The hyperfine ground state of an organic radical with 23 nuclei

A spin 1/2, S₁, has H = Σ A S₁·I (model values, MHz) with 4 × ¹H (I = 1/2, A = 50), 4 × ¹³C (I = 1/2, A = 40), 3 × ¹H (I = 1/2, A = 24), 6 × ¹⁴N (I = 1, A = 4) and 6 × ¹H (I = 1/2, A = −10). Bound the lowest energy E₀.

Bounds are rounded outwards (lower ones down, upper ones up), term by term in the sums for δ. Errors come from the printed bounds.

E₀ is at least the sum of the minima of H's parts, and for spins a ≤ b a dot product lies between −a(b+1) and ab. Nucleus by nucleus, E₀ ≥ −4×50×(1/2)×(1/2 + 1) − 4×40×(1/2)×(1/2 + 1) − 3×24×(1/2)×(1/2 + 1) − 6×4×(1/2)×(1 + 1) − 6×10×(1/2)×(1/2) = −363.

Call the groups' total spins S₂ to S₆. A star of bonds has no sign problem, so by Perron–Frobenius the ground state has each at its largest size, K = 4×1/2 = 2 for S₂, 4×1/2 = 2 for S₃, 3×1/2 = 3/2 for S₄, 6×1 = 6 for S₅ and 6×1/2 = 3 for S₆. Lieb–Mattis gives its total spin, S = |2 + 2 + 3/2 + 6 − 3 − 1/2| = 8. The collinear state gives E₀ ≤ −(1/2)×(50×2 + 40×2 + 24×3/2 + 4×6 + 10×3) = −135, and group by group E₀ ≥ −50×(1/2)×(2 + 1) − 40×(1/2)×(2 + 1) − 24×(1/2)×(3/2 + 1) − 4×(1/2)×(6 + 1) − 10×(1/2)×3 = −194.

Slice the couplings into nested layers, each with one coupling to a sum of spins S(…):
  10 S₁·S₂ ≥ −10×(1/2)×(2 + 1) = −15
  16 S₁·S(2,3) ≥ −16×(1/2)×(4 + 1) = −40
  20 S₁·S(2,3,4) ≥ −20×(1/2)×(11/2 + 1) = −65
  4 S₁·S(2,3,4,5) ≥ −4×(1/2)×(23/2 + 1) = −25
  −10 S₁·S₆ ≥ −10×(1/2)×3 = −15
So E₀ ≥ −160.

The negative couplings give at least −15, and the positive ones can be treated better. For spin 1/2 and A > 0 the ground state has every group up and the central spin down, mixed with single flip-flops. Its energy is −ΣAK/2 − δ, where the secular equation reads δ = Σ A²K/(2ΣAK + 2δ − A). Here 2ΣAK = 480 and A²K = 50²×2 = 5000, 40²×2 = 3200, 24²×3/2 = 864, 4²×6 = 96. The right side falls with δ, so upper and lower bounds alternate, starting from half the largest A:
  δ ≤ 25 gives δ ≥ 5000/480 + 3200/490 + 864/506 + 96/526 ≥ 10.41 + 6.53 + 1.7 + 0.18 = 18.82
  δ ≥ 18.82 gives δ ≤ 5000/467.64 + 3200/477.64 + 864/493.64 + 96/513.64 ≤ 10.7 + 6.7 + 1.76 + 0.19 = 19.35
  δ ≤ 19.35 gives δ ≥ 5000/468.7 + 3200/478.7 + 864/494.7 + 96/514.7 ≥ 10.667 + 6.684 + 1.746 + 0.186 = 19.283
  δ ≥ 19.283 gives δ ≤ 5000/468.566 + 3200/478.566 + 864/494.566 + 96/514.566 ≤ 10.671 + 6.687 + 1.747 + 0.187 = 19.292
So E₀ ≥ −15 − (480/4 + 19.292) = −154.292.

From above, couple spins of sizes a and b to c (a ⊗ b → c), step by step. In a coupled state Sᵢ acts as gᵢS(X) (projection theorem), with g = 1 at first. Joining X to Y adds the energy G times the product S(X)·S(Y), where G = Σ A gᵢgⱼ over the bonds between them:
  Align S(2,3,4) to 11/2: g = 3/11 for spin 3/2 and 4/11 for spin 2.
  S₁ with S(2,3,4), 1/2 ⊗ 11/2 → 5: product (30 − 0.75 − 35.75)/2 = −3.25, G = 50×(4/11) + 40×(4/11) + 24×(3/11) = 432/11, energy −1404/11; g scales by (0.75 − 3.25)/30 = −1/12 and 13/12.
  S(1,2,3,4) with S₅, 5 ⊗ 6 → 11: product (132 − 30 − 42)/2 = 30, G = 4×(−1/12) = −1/3, energy −10; g scales by (30 + 30)/132 = 5/11 and 6/11.
  S(1…5) with S₆, 11 ⊗ 3 → 8: product (72 − 132 − 12)/2 = −36, G = −10×(−5/132) = 25/66, energy −150/11.
So E₀ ≤ −1404/11 − 10 − 150/11 = −1664/11, with S = 8.

Diagonalizing 449 states certifies −153.69 ≤ E₀ ≤ −153.68 MHz. Measured from the upper end, and relative to the 18.68 that it gains below the collinear state, the errors are 1121% for nuclei, 216% for groups, 34% for layers, 3.3% for δ and 13% for the coupled state. At total Sᶻ = 8, ⟨Sᶻ⟩ ≈ −0.405 for S₁, 1.827 for S₂, 1.846 for S₃, 1.410 for S₄, 5.921 for S₅ and −2.599 for S₆.